Temple's bound for He₂H₆⁹⁺ as a piece of the simple cubic lattice

Nuclei 1–8, of charges 1, 2, 1, 2, 1, 1, 1, 1, are fixed at (0,1,0), (0,1,1), (1,0,0), (1,0,1), (1,1,0), (1,1,1), (1,2,1) and (2,1,1), in units of 2. An electron in ℝ³, at distances r₁, …, r₈ from them, has H = −½Δ − 1/r₁ − 2/r₂ − 1/r₃ − 2/r₄ − 1/r₅ − 1/r₆ − 1/r₇ − 1/r₈ in atomic units. We enclose its ground energy E from a trial function's mean ⟨H⟩ and variance σ².

Bounds are rounded outwards (lower ones down, upper ones up), and gaps come from the printed numbers. Each basis's ⟨H⟩ and Eckart's numerator are rounded up, and ρ and Eckart's denominator down.

The point group Cs makes the sites within {1,3}, {2,4} and {7,8} equivalent. The distances, which the sums use unrounded, are
site | to 1 | to 2 | to 3 | to 4 | to 5 | to 6 | to 7 | to 8 | others' charge/distance, summed | ⟨H⟩ in its 1s orbital
1 | 0 | 2 | 2.83 | 3.46 | 2 | 2.83 | 3.46 | 4.47 | 3.30 | −3.70
2 | 2 | 0 | 3.46 | 2.83 | 2.83 | 2 | 2.83 | 4 | 2.95 | −4.95
5 | 2 | 2.83 | 2 | 2.83 | 0 | 2 | 2.83 | 2.83 | 3.62 | −4.01
6 | 2.83 | 2 | 2.83 | 2 | 2 | 0 | 2 | 2 | 4.21 | −4.51
7 | 3.46 | 2.83 | 4.47 | 4 | 2.83 | 2 | 0 | 2.83 | 2.93 | −3.38

The ground state has no node, so the group leaves it unchanged, and all trial functions below are invariant too. If ρ is at most the next level of that symmetry, then ⟨(H−E)(H−ρ)⟩ ≥ 0, so E ≥ ⟨H⟩ − σ²/(ρ − ⟨H⟩) once ⟨H⟩ < ρ. Birman–Schwinger with N Sturmian shells on each of the 8 sites and a bounded tail certifies these floors under the first three such levels:
N | lowest | second | third | time
2 | −10.9 | −8.02 | −8.01 | 20 ms
4 | −6.56 | −4.87 | −4.44 | 40 ms
6 | −5.51 | −4.58 | −4.11 | 0.1 s
8 | −5.30 | −4.48 | −4.08 | 0.8 s
9 | −5.258 | −4.453 | −4.070 | 1.9 s
So take ρ = −4.46.

As a first trial function u, add up
e^(−2rᵢ²) for i = 1,3;
e^(−0.25rᵢ²) + 10e^(−2rᵢ²) for i = 2,4;
3e^(−0.25r₆²) + 3e^(−2r₆²);
−e^(−0.25rᵢ²) for i = 7,8.
With T = −½Δ and V = T − H, normalized u has ⟨T⟩ = 1.132, ⟨V⟩ = 6.070, ‖Tu‖² = 4.42, 2⟨Tu,Vu⟩ = 20.11 and ⟨V²⟩ = 43.59. So ⟨H⟩ is in [−4.939, −4.938] and σ² = ‖Hu‖² − ⟨H⟩² ≈ 4.42 − 20.11 + 43.59 − 24.39, from unrounded integrals, is at most 3.51, which gives E ≥ −4.939 − 3.51/0.478 ≥ −12.3.

Now give each site Gaussians with exponents 0.05×2.5ʲ, j = 0–31 for s, 1–10 for p, 1–6 for d and 2–4 for f, and keep their combinations of that symmetry; the interval integrals take 27 s. Temple uses the Ritz vector, and Lehmann's bound is Temple's maximized over the basis, which grows in j or in angular momentum, whichever gives the smaller σ². The split is the percentage of σ² within 0.08 of a site, from 0.08 to 0.8, and beyond 0.8 (uncertified).
basis | size | ⟨H⟩ | σ² ≤ | split | Temple | Lehmann | its gap/(−E)
s, j≤3 | 20 | −4.902 | 2.08 | 34/51/15 | −9.61 | −7.91 | 58%
sp, j≤3 | 59 | −5.001 | 1.81 | 38/53/9 | −8.35 | −6.69 | 33%
spd, j≤3 | 122 | −5.019 | 1.91 | 39/52/9 | −8.44 | −6.56 | 30%
spdf, j≤3 | 180 | −5.033 | 2.04 | 41/50/9 | −8.60 | −6.53 | 29%
spdf, j≤6 | 326 | −5.176 | 2.30 | 87/13/<1 | −8.39 | −5.90 | 14%
spdf, j≤10 | 398 | −5.184 | 0.512 | 99/1/<1 | −5.90 | −5.40 | 4.2%
spdf, j≤15 | 423 | −5.1849 | 0.0543 | 100/<1/<1 | −5.260 | −5.234 | 0.95%
spdf, j≤20 | 448 | −5.18494 | 0.00558 | 99/<1/1 | −5.1927 | −5.1921 | 0.14%
spdf, j≤25 | 473 | −5.184942 | 0.000622 | 91/3/6 | −5.18580 | −5.18578 | 0.016%
spdf, j≤31 | 503 | −5.184942 | 0.000101 | 40/20/40 | −5.18509 | −5.18507 | 0.0025%
In the last row Temple's bound is 0.000101/0.725 ≈ 0.00014 under ⟨H⟩, and beats the Sturmian floor −5.258.

Raising the top exponent from 46566 to 4.5×10⁶ divides σ² by 9.7 and lifts Temple's bound by 0.067, while the unrounded ⟨H⟩ moves by 4×10⁻⁸. A missing cusp costs variance in proportion to (charge × ψ)² at the site. The best ψ has |ψ| = 0.068 at {1,3}, |ψ| = 0.90 at {2,4}, |ψ| = 0.088 at {5}, |ψ| = 0.29 at {6} and |ψ| = 0.023 at {7,8}, which, counting every site, predicts shares of <1%, 98%, <1%, 1% and <1%; within 0.08 of the sites, the row spdf, j≤15 has <1%, 98%, <1%, 1% and <1%. In the row spdf, j≤6, Lehmann's vector cuts Temple's error, measured from −5.184942, 4.5-fold although only 55% of it is the wanted state; 44% is the last row's second Ritz state, at −4.40.

Leaving out some of the 503 functions moves the two unrounded bounds as follows:
left out | ⟨H⟩ rises by | Lehmann falls by
j>10 | 4.1×10⁻⁵ | 0.21
exponents up to 0.125 | 3.3×10⁻⁷ | 3.5×10⁻⁶
p | 0.0044 | 0.043
d | 0.0020 | 0.010
f | 7.8×10⁻⁵ | 0.00069
those on {1,3} | 0.00099 | 0.0081
those on {2,4} | 0.21 | 0.19
those on {5} | 0.00051 | 0.0028
those on {6} | 0.0046 | 0.016
those on {7,8} | 8.5×10⁻⁵ | 0.00095

The second level's floor from N = 2, −8.02, is under E itself and can't serve as ρ. With ρ = −4.87 from N = 4, Temple's last gap would be 0.00032 in place of 0.00014. Ignoring symmetry, ρ couldn't exceed the first excited level, about −4.948 (uncertified), which would widen the gap at least 3.0-fold. Lehmann's method with two levels under ρ = −4.07 gives E ≥ −5.18503. Its floor for the second level of this symmetry, with the second Ritz value, puts that level in [−4.39946, −4.39913], which is [0.78548, 0.78590] above E. By Eckart's inequality, at most (⟨H⟩ − E)/(ρ − E) ≤ 8.8×10⁻⁵/0.725 ≤ 0.00013 of the last Ritz vector's squared norm lies outside the true state. Altogether −5.18503 ≤ E ≤ −5.184942.